The fourth P° level of three bosons on a centre of charge 6, by projecting the repulsion

Three identical spinless bosons of unit mass and charge −1 move around a fixed charge Z = 6. In the continuum and in atomic units, H = Σᵢ(pᵢ²/2 − 6/rᵢ) + Σᵢ<ⱼ 1/rᵢⱼ. The sector P° has L = 1 and odd parity, with multiplets at E₁ ≤ E₂ ≤ …. Enclose E₄.

Bounds and ranges are rounded outwards (lower ends down, upper ends up), with the blocks' levels rounded down. The shares kept and each step's gap come from the printed numbers.

Without repulsion the orbitals lie at −18/n², and P° begins with 1s²2p at −40.5; 1s²3p at −38; 1s²4p at −37.125; 1s²5p at −36.72; 1s²6p at −36.5. So E₄ ≥ −36.72. As Z → ∞ the fourth level becomes 1s²5p. The hydrogenic Slater integrals of 1s²5p, in units of Z, are F⁰ = 5/8 for 1s²; F⁰ = 0.03949, G¹ = 0.002787 for 1s5p.

For a projector P on pair functions, Cauchy–Schwarz gives 1/r₁₂ ≥ P(P r₁₂ P)⁻¹P (Bazley). With a single function this replaces ⟨1/r₁₂⟩ by 1/⟨r₁₂⟩. At Z = 6 the three pairs of 1s²5p P° are:
pair | number | ⟨1/r₁₂⟩ | ⟨r₁₂⟩ | share kept
1s² S | 1 | F⁰ = 3.750 | 0.3646 | 73%
1s5p P° | 2 | F⁰ + G¹/3 = 0.2425 | 6.089 | 68%
Summed over pairs, that keeps 3.07 of a repulsion of 4.24.

Let P cover all pairs from 1s, 2p–5p, so that a boson outside this set feels no repulsion. Lower all omitted orbitals of each l to the first of them, written for instance ≥6p (Fox). This comparison Hamiltonian splits into blocks. The inner block, with all three in the set, has 44 states, starting at −35.365, −34.174, −33.760 and −33.447. The others have infinitely degenerate levels. Here are the lowest few, one for each symmetry of the core, which is named by its largest component:
1s² S + ≥6p: −33.240 − 18/36 ≥ −33.740
1s2p P° + ≥2s: −21.264 − 18/4 ≥ −25.764
The first undercuts −33.447, so E₄ ≥ −33.740.

Next we add hydrogenic shells or compact orbitals r^(l+j) exp(−12r), j = 0, 1, …, whose one-boson levels are also replaced by lower bounds. Compact (1,1) means one s and one p in all. At each step E₄ lies above the lesser of the two block columns, and below full CI in the same orbitals, all verified in interval arithmetic. Gaps are relative to 3.998, the best CI energy's rise above −36.72, and times leave out the integrals and the other moves.
step | added | states | inner block's fourth level | lowest other block | CI | gap | seconds | other moves tried, and their gaps
1 | 1s, 2p–5p | 44 | −33.447 | S + ≥6p at −33.740 | −31.631 | 53% | 0.09 | –
2 | 6p–7p | 132 | −33.569 | S + ≥8p at −33.520 | −32.563 | 25% | 0.05 | compact (1,1): 36%
3 | compact (1,1) | 217 | −33.028 | S + ≥8p at −32.980 | −32.627 | 10% | 0.07 | 8p: 25%
4 | compact (2,2,1) | 376 | −32.861 | S + ≥8p at −32.814 | −32.692 | 4.2% | 0.2 | 8p: 10%
5 | compact (3,3,2,1) | 709 | −32.810 | S + ≥8p at −32.766 | −32.713 | 2.4% | 0.1 | 8p: 4.2%; 3d: 4.2%
6 | compact (5,4,3,2) | 1342 | −32.788 | S + ≥8p at −32.747 | −32.720 | 1.7% | 0.2 | 8p: 2.4%; 3d: 2.4%
7 | compact (7,6,5,4,3) | 4008 | −32.768 | S + ≥8p at −32.728 | −32.722 | 1.2% | 0.5 | 8p: 1.7%; 3d: 1.7%
8 | 8p | 4479 | −32.767 | S + ≥9p at −32.669 | −32.722 | 1.1% | 0.6 | 3d: 1.1%
Step 2 moves the limiting block's ≥6p to ≥8p, worth 18(1/36 − 1/64) = 0.219, and the bound, now set by the inner block, gains 0.171. Thus −32.767 ≤ E₄ ≤ −32.722, from step 8.

These diagnostics are uncertified, and use unrounded values. The last CI state's repulsion of 3.75 comes mainly from the pair symmetries below. The fourth column is the share that the projection misses in each step's own CI state. The last is how far the fourth inner level, whichever state that then is, falls if this symmetry's repulsion is dropped.
symmetry | pairs | repulsion | missed at steps 1–8 | fall
S | 1.00 | 3.44 | 26%, 26%, 6.4%, 3.0%, 2.1%, 1.7%, 1.2%, 1.2% | 3.55
P° | 2.00 | 0.313 | 38%, 3.8%, 2.5%, 1.4%, 0.87%, 0.68%, 0.47%, 0.39% | 0.399
In all 0.041 is missed, 97% of it in S pairs, against a last gap of 0.045. Traces aside, the CI state (in brackets, the inner block's) has 1.999 (1.999) s and 1.001 (1.001) p bosons, and in unscreened orbitals it includes 82% (78%) 1s²6p, 6.9% (8.0%) 1s²4p, 4.7% (7.3%) 1s²5p and 3.2% (3.4%) 1s²3p.

The P° continuum starts at the lowest S level of two bosons, which a separate calculation puts in [−32.407, −32.406]. So E₄ is bound by 0.315 to 0.361. Step 8's other eigenvalues put E₁ in [−34.422, −34.366], E₂ in [−33.332, −33.281] and E₃ in [−32.947, −32.899]. With the inner block's next level in place of its fourth, the lower bound on E₅ first clears −32.722 at step 8, with −32.669, which proves E₅ − E₄ ≥ 0.053.

Beyond first order, Δ = E₄ + (51/50)Z² − 0.70584Z lies in [−0.283, −0.237]. Projection and CI at other charges give:
Z = 4 (1s, 2p–10p + 25 compact): E₄ in [−13.759, −13.734], Δ in [−0.263, −0.237]
Z = 10 (1s, 2p–9p + 25 compact): E₄ in [−95.273, −95.169], Δ in [−0.332, −0.227]